The monomer–dimer gas on the star (3.12.12) lattice with two types of bond

The infinite star (3.12.12) lattice has sites A to F in each cell (r₁,r₂). With a bare letter meaning cell 0, the bonds of type 1 are the translates of A–B, A–C, A–F(0,−1), B–C, B–E(−1,0) and C–D; those of type 2 are the translates of D–E, D–F and E–F. Dimers cover bonds, no two sharing a site, with activity 3z on type 1 and z on type 2, where z = 1/4. Bound the pressure p = lim (ln Z)/N per site.

Bounds are rounded outwards (lower ones down, upper ones up). Gaps and percentages come from the printed numbers.

By Heilmann–Lieb the matching polynomial's roots are real, with squares x ≤ 4×6 = 24, as a path continues along bonds of total weight at most 6. So p is the mean of g(x) = ½ ln(1 + (1/4)x), whose derivatives alternate in sign. By Godsil, ⟨xᵏ⟩ counts closed walks of length 2k on the tree of self-avoiding paths, each outward step weighted by its activity over z.

From A, B or C, the paths of 1, 2, … steps weigh 9, 42, 114, 378, 1944, and the closed walks of 2, 4, … steps 9, 9² + 2×3×6 + 3×2 = 123, 9³ + 2×9×42 + 2×3×6² + 3×2² + 114 = 1827, then 27891 and 431433.
From D, E or F, the paths of 1, 2, … steps weigh 5, 26, 150, 522, 1512, and the closed walks of 2, 4, … steps 5, 5² + 3×6 + 2×4 = 51, 5³ + 2×5×26 + 3×6² + 2×4² + 150 = 675, then 9963 and 153981.
With two rings of 3 bonds per cell, of total weight 28, the mean first departs from that on the tree of all non-reversing paths at k = 3: 1279 − 6×28/6 = 1251.

For k = 0, 1, …, the moments mₖ = ⟨xᵏ⟩ begin 1, 7, 87, 1251, 18927, 292707, 4580793, 72263583. The means of (24 − x)xᵏ begin 17, 81, 837, 11097, 161541, 2444175.

A Gauss, Radau or Lobatto rule replaces the spectrum by a few weighted nodes with the same moments up to order K, fixing none, one or both ends of x's range as nodes. The others are the roots of a polynomial that is orthogonal under the weight which vanishes at those ends. The rule integrates a Hermite interpolant of g, whose remainder has one sign, so rules with a node at 0 give lower bounds and the others upper bounds.
K = 1: Lobatto gives (17/24) g(0) + (7/24) g(24), so p ≥ 0.283.
   Gauss gives g(7), so p ≤ 0.506.
K = 2: Radau gives (38/87) g(0) + (49/87) g(87/7), so p ≥ 0.397.
   Radau gives (289/327) g(81/17) + (38/327) g(24) ≈ 0.347 + 0.113, so p ≤ 0.460.
K = 3: Lobatto gives (71/186) g(0) + (729/1271) g(31/3) + (11/246) g(24) ≈ 0 + 0.3660 + 0.0435, so p ≥ 0.409.
   Gauss, from the roots of 19x² − 321x + 594, gives 0.6143 g(2.115) + 0.3857 g(14.78) ≈ 0.1304 + 0.2982, so p ≤ 0.429.
K = 4: Radau, from the roots of 11x² − 219x + 756, gives (5/21) g(0) + 0.4340 g(4.444) + 0.32793 g(15.465) ≈ 0 + 0.1621 + 0.2594, so p ≥ 0.4215.
   Radau, from the roots of 71x² − 1119x + 1836, gives 0.582625 g(1.86034) + 0.40604 g(13.900) + (5/441) g(24) ≈ 0.11126 + 0.30423 + 0.01103, so p ≤ 0.4266.
K = 5: Lobatto, from the roots of 34x² − 651x + 2069, gives 0.2195 g(0) + 0.43487 g(4.0238) + 0.34299 g(15.123) + (95/36174) g(24) ≈ 0 + 0.15136 + 0.26832 + 0.00256, so p ≥ 0.4222.
   Gauss, from the roots of 9x³ − 212x² + 1173x − 1026, gives 0.4305 g(1.073) + 0.2696 g(6.751) + 0.2999 g(15.73) ≈ 0.0512 + 0.1333 + 0.2393, so p ≤ 0.4238.
K = 6: Radau, from the roots of 380x³ − 11013x² + 90577x − 185028, gives 0.1824 g(0) + 0.3996 g(3.063) + 0.14914 g(9.9645) + 0.26889 g(15.954) ≈ 0 + 0.11360 + 0.09323 + 0.21607, so p ≥ 0.42290.
   Radau, from the roots of 10900x³ − 243447x² + 1210883x − 898452, gives 0.39033 g(0.89738) + 0.293634 g(5.91906) + 0.315161 g(15.5181) + 0.0008737 g(24) ≈ 0.039503 + 0.133334 + 0.249773 + 0.000850, so p ≤ 0.42346.

Gaps are relative to the last row's midpoint, p ≈ 0.423, and some odd K are skipped.
K | p ≥ | p ≤ | gap/p
6 | 0.42290 | 0.42346 | 0.13%
7 | 0.42302 | 0.42324 | 0.052%
8 | 0.423143 | 0.423211 | 0.016%
10 | 0.4231596 | 0.4231665 | 0.0016%
12 | 0.4231625 | 0.4231636 | 0.00026%
13 | 0.42316262 | 0.42316294 | 7.6×10⁻⁵%
These rules and 13 exact moments took 0.2 s. The Mayer series begins 7/8 − 87/64 + 417/128 − 18927/2048 ≈ −6.468, with growing terms. Over a range of z, K = 8 gives:
z | p ≥ | p ≤
1/16 | 0.164097 | 0.164098
1/8 | 0.272559 | 0.272563
1/4 | 0.423143 | 0.423211
1/2 | 0.61547 | 0.61616
1 | 0.8444 | 0.8483
5/2 | 1.189 | 1.207

The covered share of the sites is ρ = ⟨zx/(1 + zx)⟩. Its derivatives in x alternate too, and the rules without the top node are Padé approximants. These are the first few.
ρ ≤ 7z/(1 + 7z) ≤ 0.6364
ρ ≥ 49z/(7 + 87z) ≥ 0.4260
ρ ≤ (133z + 594z²)/(19 + 321z + 594z²) ≤ 0.5161
ρ ≥ (77z + 576z²)/(11 + 219z + 756z²) ≥ 0.4889
ρ ≤ (63z + 701z² + 1026z³)/(9 + 212z + 1173z² + 1026z³) ≤ 0.4995
K = 13 gives 0.4963044 ≤ ρ ≤ 0.4963084. The Bethe approximation, which ignores rings, gives p ≈ 0.4246, and that lies 0.34% of p above the upper bound.